Three polarized electrons on a sphere around a monopole

Three polarized electrons move on a continuous sphere of radius R = 2 bohr, pierced evenly by eight flux quanta (all Landau levels, no Zeeman term). In units of R and ħ²/mR², and with kinetic momenta π, H = Σ½πᵢ² + ΣV over three pairs, with V = 2/r along the chord r. E is the lowest level with L = 6.

Bounds are rounded outwards (lower ones down, upper ones up). Gaps come from the printed numbers.

Shells l = 4, 5, 6, 7, … have energies 2, 7, 13, 20, … This symmetry first occurs in the configuration (4)³, and has 1, 4, 4, 4, 2, 9, 4, … multiplets at kinetic energies 6, 11, 16, 17, 21, 22, 24, … So r ≤ 2 gives E ≥ 6 + 3 × 1 = 9.

In Legendre polynomials 1/r = ΣPₖ and r = 4/3 − (4/5)P₁ − (4/21)P₂ − (4/45)P₃ − (4/77)P₄ − … By exchange symmetry and angular momentum J, that state and the first of some other symmetries have these numbers of pairs.
pair | J | ⟨1/r⟩ = ⟨P₀⟩ + ⟨P₁⟩ + … | ⟨r⟩ | L = 6 | L = 5 | L = 7 | L = 4
(4)², antisymmetric | 1 | 1 − 19/25 + 119/275 − 49/275 + 7/143 + … = 228/425 | 3024/1615 | 0 | 13/15 | 0 | 11/30
(4)², antisymmetric | 3 | 1 − 14/25 + 334/3025 + 191/3025 − 73/1573 + … ≈ 0.57654 | 1.7568 | 4/11 | 14/55 | 85/99 | 686/495
(4)², antisymmetric | 5 | 1 − 1/5 − 133/605 + 49/605 + 581/20449 + … ≈ 0.67882 | 1.5269 | 25/13 | 10/13 | 64/117 | 5/18
(4)², antisymmetric | 7 | 1 + 8/25 − 392/3025 − 392/3025 − 784/20449 + … ≈ 1.0171 | 1.1157 | 102/143 | 476/429 | 228/143 | 32/33
For L = 6, first order is 6 + 2 × (0.2097 + 1.3054 + 0.7255), so E ≤ 10.482. Bazley's V ≥ Π(ΠV⁻¹Π)⁻¹Π, with Π projecting on this configuration, puts 1/⟨r⟩ for ⟨1/r⟩, giving 6 + 2 × (0.2070 + 1.2595 + 0.6393) ≈ 10.212. The untouched levels start at 11, so E ≥ 10.211.

Projecting V + c on all products under a kinetic cut leaves the others above cut − 3c. For example 1/(V + 15.5) ≈ 0.0577 − 0.00525P₁ − 0.00429P₂ − 0.00361P₃ − … Against Rayleigh–Ritz there, relative to the Coulomb shift 4.39:
cut | multiplets | c | lower | upper | gap | time
16 | 5 | 1.8 | 10.360 | 10.406 | 1.0% | 20 ms
22 | 15 | 3.8 | 10.383 | 10.398 | 0.34% | 40 ms
32 | 46 | 7.2 | 10.3895 | 10.3936 | 0.093% | 0.17 s
42 | 93 | 10.5 | 10.3907 | 10.3931 | 0.055% | 0.47 s
57 | 190 | 15.5 | 10.3915 | 10.3927 | 0.027% | 1.4 s
At the last cut c = 0 would give 10.3890. Altogether 10.3915 ≤ E ≤ 10.3927. In the trial state's main configurations, the projected (and trial) state has weight 0.986 (0.986) in (4)³ and 0.013 (0.013) in (4)²(5), and its pairs average P₁ ≈ −0.157 (−0.157), P₂ ≈ −0.168 (−0.168) and P₃ ≈ 0.040 (0.040).

The same method encloses those other symmetries' lowest levels.
symmetry | first in | first order | lowest level | against E
L = 5 | (4)³ | 6 + 2 × (0.4649 + 0.1468 + 0.5222 + 1.1285) ≈ 10.525 | [10.4316, 10.4346] | 0.0389 to 0.0431 above
L = 7 | (4)³ | 6 + 2 × (0.4950 + 0.3713 + 1.6217) ≈ 10.976 | [10.8420, 10.8463] | 0.4493 to 0.4548 above
L = 4 | (4)³ | 6 + 2 × (0.1967 + 0.7990 + 0.1886 + 0.9863) ≈ 10.341 | [10.2553, 10.2582] | 0.1333 to 0.1374 below